Gap of a valence-bond solid of spins 3, 5/2 and 7/2

An infinite chain repeats the sites A, B, C, of spins 3, 5/2, 7/2. H = Σhᵢ has P(9/2) + P(11/2) on AB, P(4) + P(5) + P(6) on BC and P(7/2) + P(9/2) + P(11/2) + P(13/2) on CA, where P(J) projects two neighbours on total spin J. Bound the bulk gap Δ.

All bounds are rounded outwards (lower ones down, upper ones up). The percentage width comes from the printed bounds, as does the percentage after “at least”, which is rounded down.

The ground state Ω has n = 2, 3, 4 spin-½ singlets on AB, BC, CA, which caps J at 7/2, 3, 5/2, and is unique by the AKLT argument. With x = Sᵢ·Sᵢ₊₁:
AB: J = 1/2, 3/2, 5/2, 7/2, 9/2, 11/2 has x = −10, −17/2, −6, −5/2, 2, 15/2, so h = −(x + 10)(2x + 17)(x + 6)(2x + 5)(4x − 33)/453600
BC: J = 1, 2, 3, 4, 5, 6 has x = −45/4, −37/4, −25/4, −9/4, 11/4, 35/4, so h = (4x + 45)(4x + 37)(4x + 25)(4x − 21)(4x − 31)/19353600
CA: J = 1/2, 3/2, 5/2, 7/2, 9/2, 11/2, 13/2 has x = −27/2, −12, −19/2, −6, −3/2, 4, 21/2, so h = −(2x + 27)(x + 12)(2x + 19)(2x³ − 29x² + 93x − 126)/1360800

Upper bounds. The single mode ΣuᵢSᵢᶻΩ is orthogonal to Ω. Sᵢᶻ raises a bond's total spin J by at most 1, so the bond costs K|uᵢ − uᵢ₊₁|², with K the product of the top J's probability, the mean squared matrix element and the first penalty. Correlations are ⟨SᵢᶻSⱼᶻ⟩ = (Sᵢ+1)(Sⱼ+1)/3 times −n/(n+2) for each bond between.
bond | J: probability | squared element | K | −n/(n+2)
AB | 1/2: 1/5, 3/2: 8/25, 5/2: 54/175, 7/2: 6/35 | 7/2 → 9/2: 55/54 | 11/63 | −1/2
BC | 1: 2/5, 2: 2/5, 3: 1/5 | 3 → 4: 165/112 | 33/112 | −3/5
CA | 1/2: 5/14, 3/2: 3/7, 5/2: 3/14 | 5/2 → 7/2: 44/21 | 22/49 | −2/3
For uᵢ = (−1)ⁱ a cell has energy 6479/1764 and squared norm 115/2, so Δ ≤ 0.0639. Multiplying uᵢ by 3, 4, 2 on A, B, C changes these to 53603/1764 and 2909/6, so Δ ≤ 0.0627. Optimizing a plane wave that alters Ω's matrix-product tensors on 1, 2 sites (35, 211 parameters, 0.1 s) gives Δ ≤ 0.0627, 0.0396 at a phase per cell of π. On 1 site, waves with Sᶻ = 0, 1, 2 give 0.0627, 0.0627, 0.174.

On three sites the penalized spins of the two bonds overlap by 6j symbols. The lowest sectors of h₁ + h₂ with several states in which both bonds can be penalized:
sites | total spin | bond spins | overlaps | least nonzero level
ABC | 3 | 9/2,11/2 × 4,5,6 | [[74√3/231,43√22/924,√910/924], [√195/77,√1430/924,√14/924]] | 0.3752
ABC | 4 | 9/2,11/2 × 4,5,6 | [[6√65/77,109√110/2772,5√70/396], [5√273/231,5√462/924,√6/132]] | (E − 1)(148176E⁴ − 592704E³ + 782712E² − 380016E + 42757) = 0, E = 0.1580
ABC | 5 | 9/2,11/2 × 4,5,6 | [[29√210/924,√385/33,5√10/66], [5√6/22,5√11/66,√14/66]] | (E − 1)(18144E⁴ − 72576E³ + 90828E² − 36504E + 1183) = 0, E = 0.03545
ABC | 6 | 9/2,11/2 × 4,5,6 | [[−√6/132,3√22/22,√210/33], [2√15/11,2√55/33,√21/33]] | (E − 1)(E − 2)(72E² − 144E + 49) = 0, E = (12 − √46)/12
BCA | 1 | 4 × 7/2 | [[√5/7]] | 49E² − 98E + 44 = 0, E = (7 − √5)/7
BCA | 2 | 4,5 × 7/2,9/2 | [[17√15/105,√30/21], [8√10/105,√5/42]] | 28812E⁴ − 115248E³ + 157829E² − 85162E + 13794 = 0, E = 0.2786
BCA | 3 | 4,5,6 × 7/2,9/2,11/2 | [[13√330/462,74√3/231,√195/77], [5√5/21,43√22/924,√1430/924], [√1001/231,√910/924,√14/924]] | 0.04812
BCA | 4 | 4,5,6 × 7/2,9/2,11/2,13/2 | [[−43√30/2310,179√15/1155,17√105/385,√42/66], [47√2145/3465,101√4290/13860,167√30030/180180,√3003/2574], [√1365/99,√2730/396,7√390/5148,√39/2574]] | 0.3752
CAB | 2 | 7/2,9/2 × 9/2,11/2 | [[47√22/462,√(8/693)], [10√11/231,√77/462]] | 24696E⁴ − 98784E³ + 141750E² − 85932E + 18271 = 0, E = 0.4901
CAB | 3 | 7/2,9/2,11/2 × 9/2,11/2 | [[2√110/33,4√286/231], [85/231,5√65/462], [5√65/462,1/77]] | 0.2026
CAB | 4 | 7/2,9/2,11/2,13/2 × 9/2,11/2 | [[38√78/693,4√910/231], [65√39/693,5√455/462], [277√273/18018,√65/143], [√2730/1287,√26/858]] | (E − 1)²(756E² − 1512E + 715)(1764E² − 3528E + 143) = 0, E = (42 − √1621)/42
CAB | 5 | 7/2,9/2,11/2,13/2 × 9/2,11/2 | [[−√182/462,2√130/33], [20/33,5√35/66], [31√182/858,2√130/143], [√390/143,√546/858]] | (E − 1)²(E − 2)(252E² − 504E + 169) = 0, E = (42 − √581)/42
Over all sectors, listed or not, the nonzero levels are at least 0.0354 on ABC; 0.0481 on BCA; 0.0413 on CAB. As H² ≥ Σ(hᵢ + hᵢ₊₁)² − Σhᵢ², and h² is at most its largest weight times h, H² ≥ γH holds with γ, set by AB, equal to 0.0413 + 0.0354 − 1, which is not positive.

Lower bounds. Let εₘ be the least nonzero level of m consecutive terms with open ends. Terms more than 1 apart commute, so their products are ≥ 0, and ‖h‖ ≤ 1. Squaring the block and adding its translates, as Knabe did, then gives Δ ≥ (mεₘ − 1)/(m − 1), which no length below makes positive. More flexibly, a semidefinite program makes Σᵢⱼhᵢhⱼ/(m − |i − j|) − γΣhᵢ/m + Y⊗1 − 1⊗Y ≥ 0 on the block, where Y acts on the excited states of m − 1 terms, within each total spin. Over all translates Y cancels and only distant products are missing, so H² ≥ γH and Δ ≥ γ.
m | largest matrix | εₘ ≥ | its total spin and sites | unknowns in Y | γ | seconds
2 | 6 | 0.0354 | 5, ABC | 9 | fails (≈ −0.91) | 0.06
3 | 34 | 0.0355 | 3/2, CABC | 252 | fails (≈ −0.11) | 0.5
4 | 198 | 0.0376 | 9/2, ABCAB | 8119 | 0.0191 | 108

What mattered at m = 4. Each version of that inequality is limited by a worst block state (uncertified), whose products at distance 0, 1, … add up to about the best γ, in units of its energy. With Y = 0 it has 15, 34, 35, 16% of its energy on successive terms, whereas Y forces equal shares, on average over where the block starts.
version | % of its energy in the leading parts of h | products by distance | γ
Y = 0 | CA(7/2): 25, BC(4): 25, AB(9/2): 25, CA(9/2): 9, the rest: 16 | 1.000, −1.401, 0.194, 0.005 | none
no products beyond distance 1 | AB(9/2): 23, BC(4): 21, CA(7/2): 20, CA(9/2): 13, the rest: 23 | 1.000, −1.341 | none
full | CA(7/2): 27, BC(4): 26, AB(9/2): 25, CA(9/2): 8, the rest: 14 | 1.0000, −1.1788, 0.1920, 0.0059 | 0.0191

So 0.0191 ≤ Δ ≤ 0.0396, a width of 52% of the upper bound. The bound from the best explicit u above is too high by at least 58%.